A ladder of bounds on the lowest ¹A₁, ³A₁ and ³B₂ levels of BeH₂⁴⁺ (isosceles triangle with apex angle 120°, R = 1.25 bohr)

Two electrons move in the continuum around fixed nuclei: H(1) and H(2) are each a distance R from Be, at an angle of 120°, where R = 1.25. In atomic units Ĥ = h₁ + h₂ + 1/r₁₂, with h = −∇²/2 − 1/r_H(1) − 4/r_Be − 1/r_H(2). Energies omit the nuclear repulsion, 2·4/1.25 + 1/2.165 ≈ 6.862. The point group is C2v, with H(1) at (0, 1.08, −0.42), Be at (0, 0, 0.21) and H(2) at (0, −1.08, −0.42). In each of the sectors ¹A₁ (totally symmetric), ³A₁ and ³B₂ (transforming like y), the levels are E₀ ≤ E₁ ≤ …, with each multiplet counted once. Enclose E₀.

Bounds are rounded outwards (lower ones and ρ down, upper ones up). Percentage gaps come from the printed numbers.

The simplest bound unites the centres. With the hydrogen-like g_A = −∇²/2 − 6/r_A, h = (1/6)g_H(1) + (2/3)g_Be + (1/6)g_H(2), so dropping the repulsion and filling each g's shells gives at least −36 for singlets (1s²) and −22.5 for triplets (1s 2s). The states of h below −0.87 are counted by the eigenvalues above 1 of its Birman–Schwinger kernel. Expanding that in 1950 Sturmians, with a bound on the rest, shows that eigenvalue number 31 is at most 0.935, so there are only 30: 13×a₁ + 7×b₂ + 7×b₁ + 3×a₂. Gaussian orbitals |i⟩ approximate those, and 4×b₂ + 7×a₁ + 3×b₁ + a₂ more allow for correlation. Bounds on their residuals prove h ≥ Σ eᵢ|i⟩⟨i| − 0.87(1 − P), where P projects on all 45. These are the main ones used below, with their radius about the centre of charge, their mean inverse distance from each kind of centre (which shows where they sit) and their e:

orbital | √⟨r²⟩ | ⟨1/r_H(1)⟩ | ⟨1/r_Be⟩ | e
1a₁ | 0.476 | 0.80 | 4.00 | −9.606
1b₂ | 1.20 | 1.03 | 1.05 | −3.832
2a₁ | 1.22 | 0.99 | 1.13 | −3.789
3a₁ | 1.4 | 0.60 | 1.10 | −3.140
2b₂ | 1.8 | 0.71 | 0.71 | −2.087
4a₁ | 1.9 | 0.72 | 0.65 | −2.084
5a₁ | 2.2 | 0.54 | 0.62 | −1.856
3b₂ | 2.5 | 0.50 | 0.56 | −1.780
4b₂ | 3.2 | 0.44 | 0.40 | −1.194

¹A₁ has 20·21/2 (a₁⊗a₁) + 11·12/2 (b₂⊗b₂) + 10·11/2 (b₁⊗b₁) + 4·5/2 (a₂⊗a₂) = 341 configurations. ³A₁ has 20·19/2 (a₁⊗a₁) + 11·10/2 (b₂⊗b₂) + 10·9/2 (b₁⊗b₁) + 4·3/2 (a₂⊗a₂) = 296 configurations. ³B₂ has 20·11 (a₁⊗b₂) + 10·4 (b₁⊗a₂) = 260 configurations. Without repulsion a configuration has its bare energy, the sum of its e. A state with an electron outside P is only known to lie above −9.606 − 0.87 = −10.476, a ceiling on every bound from these orbitals. Bazley's projection restores part of the repulsion: by Cauchy–Schwarz, 1/r₁₂ is at least the operator that is (Q r₁₂ Q)⁻¹ on a set Q of configurations and 0 elsewhere, so that replacement lowers every level.

Alone in Q, a configuration is lifted by 1/⟨r₁₂⟩, which is less than its true ⟨1/r₁₂⟩, while the others stay at their bare energies. The lowest few are:

sector | configuration | bare | ⟨r₁₂⟩ | bare + 1/⟨r₁₂⟩ | ⟨1/r₁₂⟩
¹A₁ | (1a₁)² | −9.606 − 9.606 = −19.212 | 0.5477 | −17.39 | 2.50
¹A₁ | 1a₁ 2a₁ | −9.606 − 3.789 = −13.395 | 1.246 | −12.59 | 1.10
¹A₁ | 1a₁ 3a₁ | −9.606 − 3.140 = −12.746 | 1.277 | −11.96 | 1.08
¹A₁ | 1a₁ 4a₁ | −9.606 − 2.084 = −11.690 | 1.819 | −11.14 | 0.649
³A₁ | 1a₁ 2a₁ | −9.606 − 3.789 = −13.395 | 1.302 | −12.63 | 0.898
³A₁ | 1a₁ 3a₁ | −9.606 − 3.140 = −12.746 | 1.329 | −11.99 | 0.898
³A₁ | 1a₁ 4a₁ | −9.606 − 2.084 = −11.690 | 1.821 | −11.14 | 0.635
³A₁ | 1a₁ 5a₁ | −9.606 − 1.856 = −11.462 | 2.183 | −11.00 | 0.573
³B₂ | 1a₁ 1b₂ | −9.606 − 3.832 = −13.438 | 1.243 | −12.63 | 0.948
³B₂ | 1a₁ 2b₂ | −9.606 − 2.087 = −11.693 | 1.789 | −11.13 | 0.676
³B₂ | 1a₁ 3b₂ | −9.606 − 1.780 = −11.386 | 2.404 | −10.97 | 0.523
³B₂ | 1a₁ 4b₂ | −9.606 − 1.194 = −10.800 | 3.053 | −10.47 | 0.397

With Q made of all configurations of the lowest orbitals (22 s in all), each sector's first two levels are bounded as follows:

orbitals | size of Q in ¹A₁ | E₀ ≥ | E₁ ≥ | size of Q in ³A₁ | E₀ ≥ | E₁ ≥ | size of Q in ³B₂ | E₀ ≥ | E₁ ≥
1 | 1 | −17.387 | −13.395 | 0 | −13.395 | −12.746 | 0 | −13.438 | −11.693
2 | 2 | −17.384 | −13.395 | 0 | −13.395 | −12.746 | 1 | −12.634 | −11.693
3 | 4 | −17.345 | −12.746 | 1 | −12.746 | −12.627 | 2 | −12.630 | −11.693
4 | 5 | −17.342 | −12.746 | 1 | −12.746 | −12.627 | 2 | −12.630 | −11.693
6 | 10 | −17.315 | −12.556 | 4 | −12.624 | −11.982 | 6 | −12.618 | −11.386
9 | 20 | −17.309 | −12.537 | 11 | −12.611 | −11.980 | 11 | −12.617 | −11.386
13 | 34 | −17.300 | −12.522 | 21 | −12.600 | −11.977 | 21 | −12.597 | −11.120
30 | 153 | −17.283 | −12.510 | 123 | −12.592 | −11.948 | 112 | −12.588 | −11.103
37 | 227 | −17.234 | −12.475 | 190 | −12.571 | −11.925 | 176 | −12.565 | −11.084
45 | 341 | −17.021 | −12.414 | 296 | −12.547 | −11.900 | 260 | −12.543 | −11.073

For a normalized ψ of K symmetrized correlated Gaussians, λ = ⟨Ĥ⟩ is an upper bound and r = (Ĥ − λ)ψ is the residual. If λ < ρ ≤ E₁, then (Ĥ − E₀)(Ĥ − ρ) ≥ 0, which gives Temple's E₀ ≥ λ − ‖r‖²/(ρ − λ). Even with half its kinetic energy, h is certified to stay above −18.6. So with T the electrons' kinetic energy and any s > 0, Ĥ + c ≥ (T + s)/2 for c = 37.2 + s/2. Dividing the product by Ĥ + c discounts the residual's short wavelengths, and gives the weighted bound E₀ ≥ λ − μ(ρ + c)/(ρ − λ) for a certified μ ≥ 2⟨r|(T + s)⁻¹|r⟩. Both norms are rounded up far enough to cover the rounding of λ.

¹A₁ has ρ = −12.414, s = 10 and c = 42.2:

K | λ | ‖r‖² | μ | Temple's bound | weighted bound | seconds
2 | −16.528 | 119 | 0.712 | −45.5 | −21.683 | 0.03
4 | −16.789 | 74.9 | 0.178 | −34.0 | −18.001 | 0.08
8 | −16.856 | 39.4 | 0.0272 | −25.73 | −17.039 | 0.2
16 | −16.8665 | 18.8 | 0.00446 | −21.09 | −16.8964 | 0.4
32 | −16.86817 | 6.48 | 0.000352 | −18.33 | −16.87053 | 1.3
64 | −16.868296 | 2.12 | 2.15×10⁻⁵ | −17.345 | −16.868440 | 4.1
128 | −16.8683042 | 1.12 | 1.84×10⁻⁶ | −17.120 | −16.8683166 | 14

In the last row ρ − λ = 4.4543042, so the weighted bound subtracts 1.84×10⁻⁶·29.786/4.4543042 ≤ 0.0000124.

³A₁ has ρ = −11.9, s = 10 and c = 42.2:

K | λ | ‖r‖² | μ | Temple's bound | weighted bound | seconds
4 | −12.393 | 55.7 | 0.172 | −125.4 | −22.965 | 0.1
8 | −12.494 | 41.1 | 0.0762 | −81.7 | −16.381 | 0.2
16 | −12.530 | 17.3 | 0.0159 | −40.0 | −13.295 | 0.5
32 | −12.5374 | 9.31 | 0.00228 | −27.2 | −12.6458 | 1.5
64 | −12.5383 | 3.71 | 0.000261 | −18.36 | −12.5507 | 4.3
128 | −12.53843 | 1.46 | 3.40×10⁻⁵ | −14.83 | −12.54005 | 14
256 | −12.538449 | 0.888 | 8.18×10⁻⁶ | −13.93 | −12.538838 | 36

In the last row ρ − λ = 0.638449, so the weighted bound subtracts 8.18×10⁻⁶·30.3/0.638449 ≤ 0.000389.

³B₂ has ρ = −11.073, s = 10 and c = 42.2:

K | λ | ‖r‖² | μ | Temple's bound | weighted bound | seconds
4 | −12.402 | 51.1 | 0.176 | −50.9 | −16.525 | 0.1
8 | −12.506 | 28.0 | 0.0464 | −32.1 | −13.514 | 0.2
16 | −12.528 | 13.9 | 0.00798 | −22.09 | −12.699 | 0.6
32 | −12.5322 | 6.02 | 0.00113 | −16.66 | −12.5564 | 1.5
64 | −12.53272 | 2.28 | 0.000101 | −14.10 | −12.53488 | 3.6
128 | −12.532759 | 1.17 | 1.34×10⁻⁵ | −13.335 | −12.533045 | 10
256 | −12.5327633 | 0.849 | 2.58×10⁻⁶ | −13.115 | −12.5328184 | 41

In the last row ρ − λ = 1.4597633, so the weighted bound subtracts 2.58×10⁻⁶·31.127/1.4597633 ≤ 0.0000551.

Here are the lower bounds together. In brackets is each one's gap to the best upper bound, relative to the ionization energy (the ion's ground energy, from a separate trial function, less this level's upper bound: −9.604 + 16.868 = 7.264 for ¹A₁, −9.604 + 12.538 = 2.934 for ³A₁, −9.604 + 12.532 = 2.928 for ³B₂).

method | ¹A₁ | ³A₁ | ³B₂
united centres | −36 (263%) | −22.5 (340%) | −22.5 (340%)
bare | −19.212 (32%) | −13.395 (29%) | −13.438 (31%)
Bazley, one configuration | −17.387 (7.1%) | −12.746 (7.1%) | −12.634 (3.5%)
Bazley, 45 orbitals | −17.021 (2.1%) | −12.547 (0.29%) | −12.543 (0.35%)
Temple | −17.120 (3.5%) | −13.93 (47%) | −13.115 (20%)
weighted | −16.8683166 (0.00017%) | −12.538838 (0.013%) | −12.5328184 (0.0019%)
E₀ ∈ | [−16.8683166, −16.8683042] | [−12.538838, −12.538449] | [−12.5328184, −12.5327633]

³A₁ − ¹A₁ is in [4.3294662, 4.3298676], and the first row whose bound on ³A₁ proves that order is "bare". ³B₂ − ¹A₁ is in [4.3354858, 4.3355533], and the first row whose bound on ³B₂ proves that order is "bare". Adding at least 6.861 for the centres puts ¹A₁ above −10.008, at least 3.589 above separated ground-state Be²⁺ + H⁺ + H⁺ (at most −(4 − 5/16)² ≤ −13.597, by a screened 1s² trial function). Adding at least 6.861 for the centres puts ³A₁ above −5.678, at least 2.822 above separated ground-state Be³⁺ + H + H⁺ (−8 − 1/2 = −8.5). The lowest triplet is ³A₁, as the same methods give ³B₂ ≥ −12.5328184, ³B₁ ≥ −12.016 and ³A₂ ≥ −10.964. The last trial functions have these means, which are not bounds (Σ runs over the electrons, and equivalent centres are averaged):

state | kinetic energy | r₁₂ | 1/r₁₂ | Σ1/r_H(1) | Σ1/r_Be
¹A₁ | 13.628 | 0.620 | 2.186 | 1.615 | 7.363
³A₁ | 10.136 | 1.43 | 0.811 | 1.768 | 4.988
³B₂ | 9.838 | 1.36 | 0.858 | 1.823 | 4.896